Ising model on the triangular lattice, with J₁, J₂, J₄ and J₆

The infinite triangular lattice consists of the integer points (x, y), with metric R² = x² + xy + y². Each site has a spin σ = ±1, and H = Σ J σᵢσⱼ, counting each pair once, with couplings labelled by symmetry class.

class | R² | example | pairs per site
1 | 1 | (0,0) to (1,0) | 3
2 | 3 | (0,0) to (1,1) | 3
4 | 7 | (0,0) to (2,1) | 6
6 | 12 | (0,0) to (2,2) | 3

Bound the ground-state energy per site, E₀, for (J₁, J₂, J₄, J₆) = (−12, 2, 1, 1), (−3, 1, 1, 1), (10, 2, 1, 2), (3, −1, 1, −1), (−4, 1, 1, −1), (10, 2, 3, 5), (3, 2, −2, 1) and (8, −1, 1, 3).

With spatial averages C = ⟨σᵢσⱼ⟩, the energy per site is E = 3J₁C₁ + 3J₂C₂ + 6J₄C₄ + 3J₆C₆. An inequality that holds in every state of a small cluster can be averaged over all the cluster's symmetry images. That makes it a linear constraint on these moments in any configuration, periodic or not. Below, a, b, c, … are the values on a cluster's sites, in order, and brackets give the classes of their pairs. Each step adds a constraint that the last optimum violates, and minimizes E again. The steps were picked from a wider search, with the final certificate known.

For (−12, 2, 1, 1), E = −36C₁ + 6C₂ + 6C₄ + 3C₆. Term by term, E ≥ −51 at the moments (C₁, C₂, C₄, C₆) = (1, −1, −1, −1).
On the triangle a (0,0), b (1,0), c (1,1) [ab, bc in class 1; ac in 2], ⟨(a−b+c)²⟩ = 3 − 4C₁ + 2C₂ ≥ 1, as the sum is odd, so L₁ = 1 − 2C₁ + C₂ ≥ 0. It was −2 at the last optimum; now linear programming gives E ≥ −39 at (1, 1, −1, −1).
On the triangle a (0,0), b (1,0), c (2,1) [ab in 1; bc in 2; ac in 4], (a−b+c)² ≥ 1 gives L₂ = 1 − C₁ − C₂ + C₄ ≥ 0. It was −2; now E ≥ −27 at (1, 1, 1, −1).
On (0,0), (1,0), (2,2) [ab in 1; bc in 4; ac in 6], (a−b+c)² ≥ 1 gives L₃ = 1 − C₁ − C₄ + C₆ ≥ 0. It was −2; now E ≥ −24 at (1/2, 0, −1/2, −1).
On (2,−2), (−2,0), (0,2) [all pairs in class 6], (a+b+c)² ≥ 1 gives L₄ = 1 + 3C₆ ≥ 0. It was −2; now E ≥ −23 at (2/3, 1/3, 0, −1/3).
The certificate is E + 23 = (27/2)L₁ + (15/2)L₂ + (3/2)L₃ + (1/2)L₄, in which no term is negative. From above, a search of periodic cells suggests σ = −1 only where y ≡ 0, 1, 2, 3 mod 8 (8-site cell). Per cell 4 of 24, 8 of 24, 24 of 48 and 16 of 24 pairs are antiparallel, which matches the optimum, so E₀ = −23.
Relative to the ordering energy (a uniformly random configuration’s energy minus this one’s), 23, the gap went 122%, 70%, 17%, 4.3%, 0, and dropping one constraint reopens it to 113% (L₁), 61% (L₂), 8.7% (L₃) or 4.3% (L₄). For general couplings the multipliers are (6J₂ + 6J₄ − 3J₁)/4 on L₁, (6J₄ − 3J₁ − 6J₂)/4 on L₂, (−3J₁ − 6J₂ − 18J₄)/4 on L₃ and (J₁ + 2J₂ + 6J₄ + 4J₆)/4 on L₄. Varying J₆ alone, the proof holds for J₆ ≥ 1/2. Below 1/2 the structure is beaten by σ = +1 everywhere, with moments (1, 1, 1, 1).

For (−3, 1, 1, 1), E = −9C₁ + 3C₂ + 6C₄ + 3C₆. With L₁ to L₄, E ≥ −11 at (1/3, −1/3, −1, −1/3).
On (3,0), (0,1), (1,3) [all pairs in class 4], (a+b+c)² ≥ 1 gives L₅ = 1 + 3C₄ ≥ 0. It was −2; now E ≥ −23/3 at (5/9, 1/9, −1/3, −1/3).
The certificate is E + 23/3 = 4L₁ + L₂ + L₄ + (5/3)L₅. Take σ = −1 only where y ≡ 0, 1, 2 mod 6 (6-site cell). Per cell 4 of 18, 8 of 18, 24 of 36 and 12 of 18 pairs are antiparallel, which matches the optimum, so E₀ = −23/3.
Relative to the ordering energy, 23/3, the gap went 43%, 0, and dropping one constraint reopens it to 96% (L₁), 17% (L₂), 17% (L₄) or 43% (L₅). The simpler choice of σ = −1 only where y ≡ 0, 1 mod 4 (4-site cell) has moments (1/3, −1/3, −1/3, −1/3), so the certificate's nonzero term is L₂ = 2/3, and it lies 2/3 above the lower bound.

For (10, 2, 1, 2), E = 30C₁ + 6C₂ + 6C₄ + 6C₆. With L₁ to L₅, E ≥ −40 at (−1, −1, −1/3, −1/3).
On (0,0), (1,0), (0,1) [all pairs in class 1], (a+b+c)² ≥ 1 gives L₆ = 1 + 3C₁ ≥ 0. It was −2; now E ≥ −20 at (−1/3, −1, −1/3, −1/3).
On (2,0), (0,1), (1,2) [all pairs in class 2], (a+b+c)² ≥ 1 gives L₇ = 1 + 3C₂ ≥ 0. It was −2; now E ≥ −16 at (−1/3, −1/3, −1/3, −1/3).
On a (0,0), b (1,0), c (0,1), d (1,1), e (2,2) [ab, ac, bc, bd, cd in 1; ad, de in 2; be, ce in 4; ae in 6], ⟨(a+b+c+d+e)²⟩ = 5 + 10C₁ + 4C₂ + 4C₄ + 2C₆ ≥ 1, so L₈ = 2 + 5C₁ + 2C₂ + 2C₄ + C₆ ≥ 0. It was −4/3; now E ≥ −12 at (−1/3, −1/3, 1/3, −1/3).
The certificate is E + 12 = L₄ + 5L₆ + 3L₈. Take σ = −1 only where 3x − y ≡ 0, 1, 3, 6 mod 8 (8-site cell). Per cell 16 of 24, 12 of 24, 24 of 48 and 16 of 24 pairs are antiparallel, and the moments are (−1/3, 0, 0, −1/3), so E₀ = −12.
Relative to the ordering energy, 12, the gap went 233%, 67%, 33%, 0, and dropping one constraint reopens it to 17% (L₄), 83% (L₆) or 33% (L₈). The simpler choice of σ = −1 only where x − y ≡ 0, 1 mod 4 (4-site cell) has moments (−1/3, 1/3, 1/3, −1/3), so the certificate's nonzero term is L₈ = 4/3, and it lies 3·(4/3) = 4 above the lower bound.

For (3, −1, 1, −1), E = 9C₁ − 3C₂ + 6C₄ − 3C₆. With L₁ to L₈, E ≥ −11 at (−1/3, 1, −1/3, 1).
The certificate is E + 11 = 2L₅ + 3L₆ + 3(1 − C₂) + 3(1 − C₆). Take σ = −1 only where x − y ≡ 0 mod 3 (3-site √3×√3 cell). Per cell 6 of 9, 0 of 9, 12 of 18 and 0 of 9 pairs are antiparallel, which matches the optimum, so E₀ = −11.
Relative to the ordering energy, 11, dropping one constraint reopens the gap to 18% (L₅) or 44% (L₆). For general couplings the multipliers are 2J₄ on L₅, J₁ on L₆, −3J₂ on (1 − C₂) and −3J₆ on (1 − C₆). Varying J₂ alone, the proof holds for J₂ ≤ 0. Above 0 the structure is beaten by σ = −1 only where y ≡ 0 mod 2 (2-site cell), with moments (−1/3, −1/3, −1/3, 1).

For (−4, 1, 1, −1), E = −12C₁ + 3C₂ + 6C₄ − 3C₆. With L₁ to L₈, E ≥ −34/3 at (5/9, 1/9, −1/3, 1).
On the sites of L₃, (b+c−a)² ≥ 1 gives L₉ = 1 − C₁ + C₄ − C₆ ≥ 0. It was −8/9; now E ≥ −26/3 at (5/9, 1/9, −1/3, 1/9).
On the sites of L₈, ⟨(b+c+e−a−d)²⟩ = 5 − 6C₁ + 4C₄ − 2C₆ ≥ 1, so L₁₀ = 2 − 3C₁ + 2C₄ − C₆ ≥ 0. It was −4/9; now E ≥ −8 at (1/3, −1/3, −1/3, 1/3).
On a (0,−1), b (1,−1), c (0,0), d (1,0), e (2,0), f (0,1), g (1,1), k (2,1), add these lines, whose means follow the arrows:
  −(bd + de) − 2(ab + cd + dg + ek) − 3(ac + cf + fg + gk) → −22C₁
  2(bf + cg + ef) + ad + dk → 8C₂
  2(ae + bk) + ag + ck → 6C₄
  −4ak → −4C₆
  af + fk − (bg + ce) → 0, in a further class 3, with R² = 4
Over 2⁸ states the least sum is −12, so L₁₁ = 6 − 11C₁ + 4C₂ + 3C₄ − 2C₆ ≥ 0. It was −2/3; now E ≥ −15/2 at (1/3, −1/6, −1/3, 1/3).
The certificate is E + 15/2 = (3/8)L₅ + (3/8)L₉ + (9/8)L₁₀ + (3/4)L₁₁. Take σ = −1 only at (0,0), (1,0), (0,1), (1,1), (2,1), (3,1), (1,2), (1,3), with periods (2,2), (4,−4) (16-site cell). Per cell 16 of 48, 28 of 48, 64 of 96 and 16 of 48 pairs are antiparallel, which matches the optimum, so E₀ = −15/2.
Relative to the ordering energy, 15/2, the gap went 51%, 16%, 6.7%, 0, and dropping one constraint reopens it to 4.6% (L₅), 1.3% (L₉), 4.6% (L₁₀) or 6.7% (L₁₁). As C₆ = 1/3 + (1/6)L₅ − (3/2)L₉ + (1/2)L₁₀, any configuration within ε of E₀ has 1/3 − 4ε ≤ C₆ ≤ 1/3 + (4/9)ε.

For (10, 2, 3, 5), E = 30C₁ + 6C₂ + 18C₄ + 15C₆. With L₁ to L₁₁, E ≥ −19 at (−1/3, 1/3, −1/3, −1/3).
On a (3,−2), b (−1,0), c (0,0), d (1,1), e (1,2) [bc, de in 1; cd in 2; ac, ad, bd, ce in 4; ab, ae, be in 6], ⟨(a+b+c+d+e)²⟩ = 5 + 4C₁ + 2C₂ + 8C₄ + 6C₆ ≥ 1, so L₁₂ = 2 + 2C₁ + C₂ + 4C₄ + 3C₆ ≥ 0. It was −2/3; now E ≥ −49/3 at (−1/3, 1/9, −1/9, −1/3).
On a (0,0), b (1,0), c (2,0), d (0,1), e (1,1), f (2,1), g (0,2), k (1,2), l (2,2), add:
  3(ab + ad + bd + be + de + ef + ek + fk + fl + kl) + 2(ce + eg) → 34C₁
  3(bf + dk) + ae + el → 8C₂
  3(af + ak + bl + dl) → 12C₄
  5al → 5C₆
  3(bk + df) + 2cg − 2(ac + ag + cl + gl) → 0, in class 3
Over 2⁹ states the least sum is −13, so L₁₃ = 13 + 34C₁ + 8C₂ + 12C₄ + 5C₆ ≥ 0. It was −4/9; now E ≥ −81/5 at (−1/3, 1/5, −2/15, −1/3).
The certificate is E + 81/5 = (9/10)L₄ + (21/5)L₆ + (18/5)L₁₂ + (3/10)L₁₃. Take σ = −1 only where 3x − y ≡ 0, 1, 2, 3, 7, 8, 9, 14, 15, 16 mod 20 (20-site cell). Per cell 40 of 60, 24 of 60, 68 of 120 and 40 of 60 pairs are antiparallel, which matches the optimum, so E₀ = −81/5.
Relative to the ordering energy, 81/5, the gap went 17%, 0.82%, 0, and dropping one constraint reopens it to 8.3% (L₄), 11% (L₆), 11% (L₁₂) or 0.82% (L₁₃). As C₂ = 1/5 + (4/15)L₄ − (28/15)L₆ − (3/5)L₁₂ + (1/5)L₁₃, any configuration within ε of E₀ has 1/5 − (4/9)ε ≤ C₂ ≤ 1/5 + (2/3)ε.

For (3, 2, −2, 1), E = 9C₁ + 6C₂ − 12C₄ + 3C₆. With L₁ to L₁₃, E ≥ −18 at (−1/3, −1/3, 1, −1/3).
On (1,0), (3,1), (0,2) [ac in 2; ab, bc in 4], (a−b+c)² ≥ 1 gives L₁₄ = 1 + C₂ − 2C₄ ≥ 0. It was −4/3; now E ≥ −10 at (−1/3, −1/3, 1/3, −1/3).
On a (1,−1), b (2,−1), c (0,0), d (1,0), e (2,0), f (0,1), g (1,1), k (2,1), l (0,2), m (1,2), add:
  5(ab + ac + km + lm) + 4(de + df + dg + eg + fg) + 2(ad + bd + be + cd + cf + ek + fl + gk + gl + gm) → 60C₁
  8(bc + kl) + 4ef + 2(ae + af + bg + cg + dk + dl + em + fm) → 36C₂
  −3(ak + al + bm + cm) − 6(bl + ck) → −24C₄
  2(ag + bf + ce + dm + el + fk) − 6(bk + cl) → 0, in class 3
Over 2¹⁰ states the least sum is −24, so L₁₅ = 2 + 5C₁ + 3C₂ − 2C₄ ≥ 0. It was −4/3, but (−1/3, 1/3, 2/3, −1/3) still reaches −10.
On (1,−2), (3,0), (0,1) [ac, bc in 4; ab in 6], (a+b−c)² ≥ 1 gives L₁₆ = 1 − 2C₄ + C₆ ≥ 0. It was −2/3; now E ≥ −8 at (−1/3, 1/3, 2/3, 1/3).
On (0,0), (2,1), (1,2) [bc in 1; ab, ac in 4], (b+c−a)² ≥ 1 gives L₁₇ = 1 + C₁ − 2C₄ ≥ 0. It was −2/3; now E ≥ −54/7 at (−1/7, −1/7, 3/7, −1/7).
The certificate is E + 54/7 = (6/7)L₁₄ + (12/7)L₁₅ + 3L₁₆ + (3/7)L₁₇. Take σ = +1 only where 2x − y ≡ 0, 1, 5 mod 7 (7-site √7×√7 cell). Per cell 12 of 21, 12 of 21, 12 of 42 and 12 of 21 pairs are antiparallel, which matches the optimum, so E₀ = −54/7.
Relative to the ordering energy, 54/7, the gap went 133%, 30%, 30%, 3.7%, 0, and dropping one constraint reopens it to 3.7% (L₁₄), 30% (L₁₅), 7.4% (L₁₆) or 3.7% (L₁₇). For general couplings the multipliers are (12J₂ − 9J₁ − 9J₄ − 9J₆)/7 on L₁₄, (3J₁ + 3J₂ + 3J₄ + 3J₆)/7 on L₁₅, 3J₆ on L₁₆ and (6J₁ − 15J₂ − 15J₄ − 15J₆)/7 on L₁₇. Varying J₄ alone, the proof holds for −6 ≤ J₄ ≤ −9/5. Below −6 the structure is beaten by σ = +1 everywhere, with moments (1, 1, 1, 1).

For (8, −1, 1, 3), E = 24C₁ − 3C₂ + 6C₄ + 9C₆. With L₁ to L₁₇, E ≥ −16 at (−1/3, 1, −1/3, −1/3).
On (0,0), (1,1), (2,2) [ab, bc in 2; ac in 6], (a−b+c)² ≥ 1 gives L₁₈ = 1 − 2C₂ + C₆ ≥ 0. It was −4/3; now E ≥ −13 at (−1/3, 1/3, −1/6, −1/3).
On a (0,−2), b (2,−2), c (0,−1), d (1,−1), e (−2,0), f (−1,0), g (0,0), k (1,0), l (2,0), m (−1,1), o (0,1), p (−2,2), r (0,2), add:
  2(ac + bd + cd + cf + cg + dg + dk + ef + fg + fm + gk + gm + go + kl + ko + mo + mp + or) → 36C₁
  −(ad + af + bc + bk + ce + dl + em + fp + kr + lo + mr + op) → −12C₂
  3(ak + am + bf + bo + cl + cp + de + dr + eo + fr + kp + lm) → 36C₄
  6(al + ap + be + br + er + lp) → 36C₆
  2(ag + bg + eg + gl + gp + gr) − 4(co + dm + fk) → 0, in class 3
Over 2¹³ states the least sum is −32, so L₁₉ = 8 + 9C₁ − 3C₂ + 9C₄ + 9C₆ ≥ 0. It was −1/2; now E ≥ −38/3 at (−1/3, 1/3, −1/9, −1/3).
The certificate is E + 38/3 = (5/6)L₄ + 6L₆ + (1/2)L₁₈ + (2/3)L₁₉. Take σ = −1 only where x − y ≡ 0, 1, 3, 5, 8, 10 mod 12 (12-site cell). Per cell 24 of 36, 12 of 36, 40 of 72 and 24 of 36 pairs are antiparallel, which matches the optimum, so E₀ = −38/3.
Relative to the ordering energy, 38/3, the gap went 26%, 2.6%, 0, and dropping one constraint reopens it to 6.6% (L₄), 14% (L₆), 5.3% (L₁₈) or 2.6% (L₁₉). The simpler choice of σ = −1 only where 3x − y ≡ 0, 1, 3, 6 mod 8 (8-site cell) has moments (−1/3, 0, 0, −1/3), so the certificate's nonzero terms are L₁₈ = 2/3 and L₁₉ = 2, and it lies (1/2)·(2/3) + (2/3)·2 = 5/3 above the lower bound.

The searches whose results were kept took 2 s.